An infinite square sheet of O, with a cell of 2.6 bohr and model ions

The sheet has two perpendicular axes of 2.6 bohr, and each cell holds O at (0, 0, 0), given as two fractions of those axes and a height z in bohr. The atoms are clamped model ions, with Z = 6, r_c = 0.55 for O. They repel as point charges, and attract an electron by −Z[erf(2r/r_c + 2) + erf(2r/r_c − 2)]/2r. Electrons, N = 6 per cell, move in all of three-dimensional space with kinetic energy p²/2 and repulsion 1/r (atomic units). Bound the ground-state energy per cell, e, in the limit of large periodic supercells. Then do the same for a second geometry (triangular sheet), with N = 6. That sheet has two axes of 2.7 bohr at 120°, and each cell holds O at (0, 0, 0), given as two fractions of those axes and a height z in bohr.

Bounds are rounded outwards (lower ones down, upper ones up). Gaps, percentages and bounds on energy differences come from the printed numbers.

From below. Replace the repulsion by erf(r/s)/r with s = 0.91, which is smaller and has a positive Fourier transform. Its energy then lies above its tangent at any reference charge (Onsager). Neutralize each ion by Gaussian clouds ∝ exp(−r²/w²), with the charges 4.9 (w = 1.2) + 1.1 (w = 2.5). The electrons become independent, and a cloud of charge q adds q erf(r/√(w² + s²))/r to its ion's potential, which makes it short-ranged:

r | 0.3 | 0.5 | 1 | 2 | 3
O | 2.1 | −0.78 | −2.3 | −0.31 | −0.049

The constants per cell are −N/(s√π) = −3.720 for the electrons' self-energy, −9.306 for the clouds', and 3.817 from the leftover repulsions Σqq′ erfc(d/√(w² + w′² + s²))/d between sites at distance d. They come from these pairs, at unrounded d:

pair | d | number per cell | energy
O–O | 2.600 | 2 | 3.053
O–O | 3.677 | 2 | 0.631
O–O | 5.200 | 2 | 0.070
O–O | 5.814 | 4 | 0.057
O–O | 7.354 | 2 | 0.003
others | – | – | 0.003

Neumann walls can only lower the levels, so cut space at a centred slab of thickness 8. Outside it the potential exceeds −0.031, so nothing there lies below the Fermi level, −0.0666. Each screened ion's potential is negative from the walls on, so adding its mirror images lowers the potential inside and makes it periodic. Those bands are certified with 611 cosine and plane waves, where a Schur complement for the others costs 0.0029, and on 169 k-points, where concavity in k costs 0.052. With both allowances they sum to at least −5.012, and the occupied ones, with all but the farthest waves' part of that complement, are:

band | parity | near k = 0 | sampled range | electrons | energy
1 | even in z | −1.964 | −1.964 to −0.640 | 2 | −3.003
2 | even in z | −0.101 | −1.166 to −0.032 | 1.89 | −1.147
3 | odd in z | −0.788 | −0.788 to 0.385 | 1.71 | −0.720
4 | even in z | 0.515 | −0.569 to 0.632 | 0.34 | −0.082
5 | even in z | 0.600 | −0.192 to 0.858 | 0.06 | −0.006
The energies total −4.958. Concavity, the farthest waves and rounding take off another 0.054.

From above. Take Bloch orbitals that vanish on the walls (574 waves, periodic parts frozen around each of 49 k-points). Confining the electric field to the slab can only raise its energy (Thomson), which bounds the electrostatics by an Ewald sum over mirror images, whose cores only repel. The freezing damps exchange at separation r by no more than a factor 1 − (r/10)², and what lies beyond is negative and dropped.

trial state | kinetic | ions and Hartree ≤ | exchange ≤ | e ≤ | time
unpolarized | 7.402 | −15.730 | −2.781 | −11.10 | 8 s

The lower bound depends on the clouds as follows, each with its own s. The sums list the three constants in the order above, and gaps are relative to the trial state's exchange energy.

clouds | s | constants + bands | e ≥ | gap to −11.10, over 2.781 | time
points (w = 0) | 1.6 | −2.116 − 12.694 + 0.620 − 3.207 | −17.40 | 227% | 0.9 s
6 (w = 1.4) | 0.93 | −3.640 − 9.285 + 2.926 − 4.251 | −14.25 | 113% | 0.9 s
4.9 (w = 1.2) + 1.1 (w = 2.5) | 0.91 | −3.720 − 9.306 + 3.817 − 5.012 | −14.23 | 113% | 0.9 s

At fixed clouds, s trades two losses, measured here in the best trial state: the dropped repulsion erfc(r/s)/r, mirror images included, and the energy of the density's fluctuations about its mean.

s | dropped repulsion | fluctuations | constants + bands | e ≥
0.41 | 0.230 | 5.67 | −8.256 − 10.120 + 3.109 − 2.421 | −17.69
0.64 | 0.595 | 2.92 | −5.289 − 9.796 + 3.360 − 3.264 | −14.99
0.91 | 1.28 | 1.63 | −3.720 − 9.306 + 3.817 − 5.012 | −14.23
1.1 | 1.93 | 1.16 | −3.077 − 8.921 + 4.248 − 6.745 | −14.50
1.4 | 3.23 | 0.750 | −2.418 − 8.295 + 5.126 − 9.984 | −15.58

The walls can also be moved in. The spreads are the electrons' uncertified rms z.

slab | potential outside ≥ | e ≥ (Neumann) | spread | e ≤ (Dirichlet) | spread
5 | −0.32 | −14.62 | some at the floor | −10.88 | 0.844
6 | −0.15 | −14.32 | some at the floor | −11.04 | 0.895
8 | −0.031 | −14.23 | 0.920 | −11.10 | 0.982

So −14.23 ≤ e ≤ −11.10, a gap of 0.522 per electron. Per cell it is 113% of the trial exchange energy and 28% of the upper bound's size. Narrowing the slab to 5 costs 0.39 below and 0.22 above, and there the proved floor outside, which is not sharp, limits the Fermi level. At s = 0.91 the two losses make up 40.9% and 52.1% of the gap, and the band sum's allowances 1.8%, which leaves 5.2% for the rest.

The second sheet. With s = 0.89 and the clouds 4.9 (w = 1.2) + 1.1 (w = 2.4), the pair terms include 3.725 from 3 O–O at 2.700, 0.188 from 3 O–O at 4.677, 0.062 from 3 O–O at 5.400 and 0.007 from 6 O–O at 7.144. In a slab of 8, the floor outside is −0.025 and the bands fill to that floor:

band | parity | near k = 0 | sampled range | electrons | energy
1 | even in z | −2.028 | −2.028 to −0.916 | 2 | −3.057
2 | even in z | −0.106 | −1.128 to 0.100 | 1.63 | −0.929
3 | odd in z | −0.818 | −0.818 to 0.167 | 1.67 | −0.691
4 | even in z | 0.504 | −0.658 to 0.550 | 0.61 | −0.190
The floor takes the other 0.09 of the 6 electrons, with energy −0.002. The energies total −4.869. Concavity, the farthest waves and rounding take off another 0.038.

trial state | kinetic | ions and Hartree ≤ | exchange ≤ | e ≤ | time
unpolarized | 7.297 | −15.538 | −2.752 | −10.99 | 7 s

clouds | s | constants + bands | e ≥ | gap to −10.99, over 2.752 | time
points (w = 0) | 1.6 | −2.116 − 12.694 + 0.681 − 3.426 | −17.56 | 239% | 0.4 s
6 (w = 1.4) | 0.9 | −3.761 − 9.339 + 3.229 − 4.309 | −14.18 | 116% | 0.4 s
4.9 (w = 1.2) + 1.1 (w = 2.4) | 0.89 | −3.804 − 9.415 + 3.983 − 4.907 | −14.15 | 115% | 0.4 s

s | dropped repulsion | fluctuations | constants + bands | e ≥
0.4 | 0.217 | 5.89 | −8.463 − 10.211 + 3.221 − 2.350 | −17.81
0.62 | 0.555 | 3.10 | −5.460 − 9.904 + 3.484 − 3.150 | −15.03
0.89 | 1.23 | 1.71 | −3.804 − 9.415 + 3.983 − 4.907 | −14.15
1.1 | 1.96 | 1.18 | −3.077 − 8.987 + 4.515 − 6.936 | −14.49
1.3 | 2.81 | 0.877 | −2.604 − 8.564 + 5.142 − 9.195 | −15.23

slab | potential outside ≥ | e ≥ (Neumann) | spread | e ≤ (Dirichlet) | spread
5 | −0.29 | −14.53 | some at the floor | −10.75 | 0.857
6 | −0.13 | −14.24 | some at the floor | −10.91 | 0.913
8 | −0.025 | −14.15 | some at the floor | −10.99 | 1.05

So −14.15 ≤ e ≤ −10.99, a gap of 0.527 per electron. Per atom, the second energy minus the first lies between −3.05 and 3.24, though the upper bounds alone differ by 0.11.